Sums of squares for the gap of a qutrit chain with a matrix-product ground state

On an infinite chain with the states |0⟩, |1⟩, |2⟩, Ω has amplitudes ⋯A(s₁)A(s₂)⋯, where
A(0) = [[0,0,2], [0,0,0], [1,1,0]]
A(1) = [[2,1,0], [0,0,0], [0,0,0]]
A(2) = [[0,0,0], [2,−1,0], [0,0,0]]
In H = Σhᵢ, each h projects 3 adjacent sites on the kernel of their density matrix in Ω. Bound the bulk gap Δ.

All bounds are rounded outwards (lower ones down, upper ones up). The percentage width comes from the printed bounds, as does the percentage after “at least”, which is rounded down.

The entries of A(s₁)A(s₂)A(s₃) give the 3-site states that occur in Ω:
(1,1): 4|001⟩ + 4|002⟩ + 4|100⟩ + 8|111⟩ + 4|112⟩ + 4|121⟩ − 2|122⟩
(1,2): 2|001⟩ − 2|002⟩ + 4|100⟩ + 4|111⟩ − 2|112⟩ + 2|121⟩ + |122⟩
(1,3): 4|000⟩ + 8|110⟩ + 4|120⟩
(2,1): 4|200⟩ + 8|211⟩ + 4|212⟩ − 4|221⟩ + 2|222⟩
(2,2): 4|200⟩ + 4|211⟩ − 2|212⟩ − 2|221⟩ − |222⟩
(2,3): 8|210⟩ − 4|220⟩
(3,1): 2|000⟩ + 4|011⟩ + 2|012⟩ + 4|021⟩ − 2|022⟩
(3,2): 2|000⟩ + 2|011⟩ − |012⟩ + 2|021⟩ + |022⟩
(3,3): 4|010⟩ + 4|020⟩
They span 9 of 27 dimensions. Products of length 2 span all 3×3 matrices and 3 sites have exactly 9 zero-energy states. So on any longer stretch those differ only by their end indices, and Ω is the infinite chain's only one. The range of h, split into the parts P that it does not mix, is the orthogonal complement, spanned by these orthogonal vectors (squared norms in brackets):
P₁: φ₁ = |101⟩ (1); φ₂ = |102⟩ (1); φ₃ = |201⟩ (1); φ₄ = |202⟩ (1)
P₂: φ₅ = |011⟩ − |021⟩ (2); φ₆ = |012⟩ + |022⟩ (2); φ₇ = |110⟩ − 2|120⟩ (5); φ₈ = 40|000⟩ − 15|011⟩ + 10|012⟩ − 15|021⟩ − 10|022⟩ − 16|110⟩ − 8|120⟩ (2570)
P₃: φ₉ = |001⟩ − |121⟩ (2); φ₁₀ = |002⟩ − |112⟩ (2); φ₁₁ = |001⟩ − |111⟩ + |121⟩ (3); φ₁₂ = |002⟩ + |112⟩ + 4|122⟩ (18); φ₁₃ = 9|001⟩ − 8|002⟩ − 36|100⟩ + 18|111⟩ − 8|112⟩ + 9|121⟩ + 4|122⟩ (1926)
P₄: φ₁₄ = |010⟩ − |020⟩ (2)
P₅: φ₁₅ = |211⟩ + 2|221⟩ (5); φ₁₆ = |212⟩ − 2|222⟩ (5); φ₁₇ = 10|200⟩ − 6|211⟩ + 4|212⟩ + 3|221⟩ + 2|222⟩ (165)
P₆: φ₁₈ = |210⟩ + 2|220⟩ (5)

The transfer map E(X) = ΣA(s)XA(s)ᵀ is [[4,2,2,1,4], [0,0,0,0,0], [0,0,0,0,0], [4,−2,−2,1,0], [1,1,1,1,0]] on X₁₁,X₁₂,X₂₁,X₂₂,X₃₃ and [[0,0,2,2], [0,0,0,0], [2,2,0,0], [0,0,0,0]] on X₁₃,X₂₃,X₃₁,X₃₂. From (x + 2)x⁴(x − 2)(x − 6)(x² + x + 2) = 0 its top eigenvalue is λ = 6, with left eigenvector L = [[3,1,0], [1,1,0], [0,0,2]] and right R = diag(10, 8, 3). The next in modulus is 2, so the correlation length is 0.910.

Upper bound. Superpose, with phases zˣ = e^(ikx), the states in which site x has B in place of A, where B(0) = 2e₃₃, B(1) = 3e₁₃, B(2) = 2e₂₃ in matrix units eᵢⱼ. A term of H feels only the copies with B under it, and each φ with N ≠ 0 contributes:
φ | N = ⟨φ|BAA + zABA + z²AAB⟩ | tr(N†LNR)/‖φ‖²
φ₁ | 6e₁₁ + 3e₁₂ | 1296
φ₂ | 6e₁₁ − 3e₁₂ | 1296
φ₃ | 4e₂₁ + 2e₂₂ | 192
φ₄ | 4e₂₁ − 2e₂₂ | 192
φ₇ | 2ze₁₁ + 2ze₁₂ | 216/5
φ₈ | 48ze₁₁ + 48ze₁₂ + (160+20z²)e₃₃ | 109.1 + (3840/257) cos 2k
φ₉ | 4e₃₁ + 2e₃₂ | 192
φ₁₀ | 4e₃₁ − 2e₃₂ | 192
φ₁₁ | 4e₃₁ + 2e₃₂ | 128
φ₁₂ | 4e₃₁ − 2e₃₂ | 64/3
φ₁₃ | (−216−36z²)e₁₃ + 4e₃₁ + 34e₃₂ | 75064/321 + (7776/107) cos 2k
φ₁₄ | ze₃₁ + ze₃₂ | 18
φ₁₇ | (40+10z²)e₂₃ | 340/11 + (160/11) cos 2k
φ₁₈ | 2ze₂₁ + 2ze₂₂ | 72/5
The sum 3959 + 102.2 cos 2k, over λ³tr(LR) = 9504, is the energy per site: 0.4273 at k = 0. Copies 0,1,2,3 sites apart overlap by 39/88, 0, 13/198, 0, and the Fourier sum of all overlaps is the squared norm per site, 13/22. So Δ ≤ 0.724. The single mode Σₓe^(ikx)(Oₓ − ⟨O⟩)Ω with O = |0⟩⟨1| and k = 0 gives 0.785. Optimizing B on 1, 2, 3, 4 sites (18, 54, 162, 486 parameters, 2 s) gives Δ ≤ 0.718, 0.7104, 0.7097, 0.7097 at k = 0.

A short certificate, checked exactly, is M = 0.4{h₁,h₂} + 0.6{h₂,h₃} + {h₁,h₃} + ΣᵢΣ_P aᵢ(P) Pᵢ ≥ 0, where h = ΣP:
P | a₁, a₂, a₃ | 1 − Σa
P₁ | 0.2, 0.13, 0.31 | 0.36
P₂ | 0.3, 0.1, 0.24 | 0.36
P₃ | 0.25, 0.2, 0.19 | 0.36
P₄ | −0.3, 0.05, 0.89 | 0.36
P₅ | 0.4, 0, 0.24 | 0.36
P₆ | −0.45, 0.3, 0.79 | 0.36
The anticommutators have total weight 1 at each distance up to 2, as in H², and farther terms commute and have products ≥ 0. So the translates of M add up to at most H² − 0.36H, and Δ ≥ 0.36.

Lower bounds. Let εₘ be the least nonzero level of m consecutive terms with open ends. Terms more than 2 apart commute, so their products are ≥ 0, and ‖h‖ ≤ 1. Squaring the block and adding its translates, as Knabe did, then gives Δ ≥ (mεₘ − 2²)/(m − 2), which no length below makes positive. More flexibly, a semidefinite program makes Σᵢⱼhᵢhⱼ/(m − |i − j|) − γΣhᵢ/m + Y⊗1 − 1⊗Y ≥ 0 on the block, where Y acts on the excited states of m − 1 terms, within each class of strings that they connect. Over all translates Y cancels and only distant products are missing, so H² ≥ γH and Δ ≥ γ.
m | largest matrix | εₘ ≥ | unknowns in Y | γ | seconds
3 | 53 | 0.6419 | 440 | 0.633 | 0.3
4 | 159 | 0.6414 | 4105 | 0.7070 | 17
5 | 419 | 0.6440 | – | not run | 0.4

What mattered at m = 3. Each version of that inequality is limited by a worst block state (uncertified), whose products at distance 0, 1, … add up to about the best γ, in units of its energy. With Y = 0 it has 53, 7, 40% of its energy on successive terms, whereas Y forces equal shares.
version | % of its energy in the leading parts of h | products by distance | γ
Y = 0 | P₁: 74, P₅: 12, P₃: 7, P₂: 6, the rest: 1 | 1.000, −0.011, −0.771 | 0.218
full | P₁: 59, P₃: 28, P₂: 8, P₅: 3, the rest: 2 | 1.000, −0.062, −0.304 | 0.633
The best trial state puts 73, 4, 20, 1, 2, <1% of its energy in P₁, P₂, P₃, P₄, P₅, P₆.

So 0.7070 ≤ Δ ≤ 0.7097, a width of 0.38% of the upper bound. The level ε₅ ≤ 0.6441, with 14, 15, 6, 29, 36% of its energy on successive terms, lies at least 8.8% below Δ: the ends put it inside the bulk gap. A ring of 9 sites has gap 0.7096 (uncertified).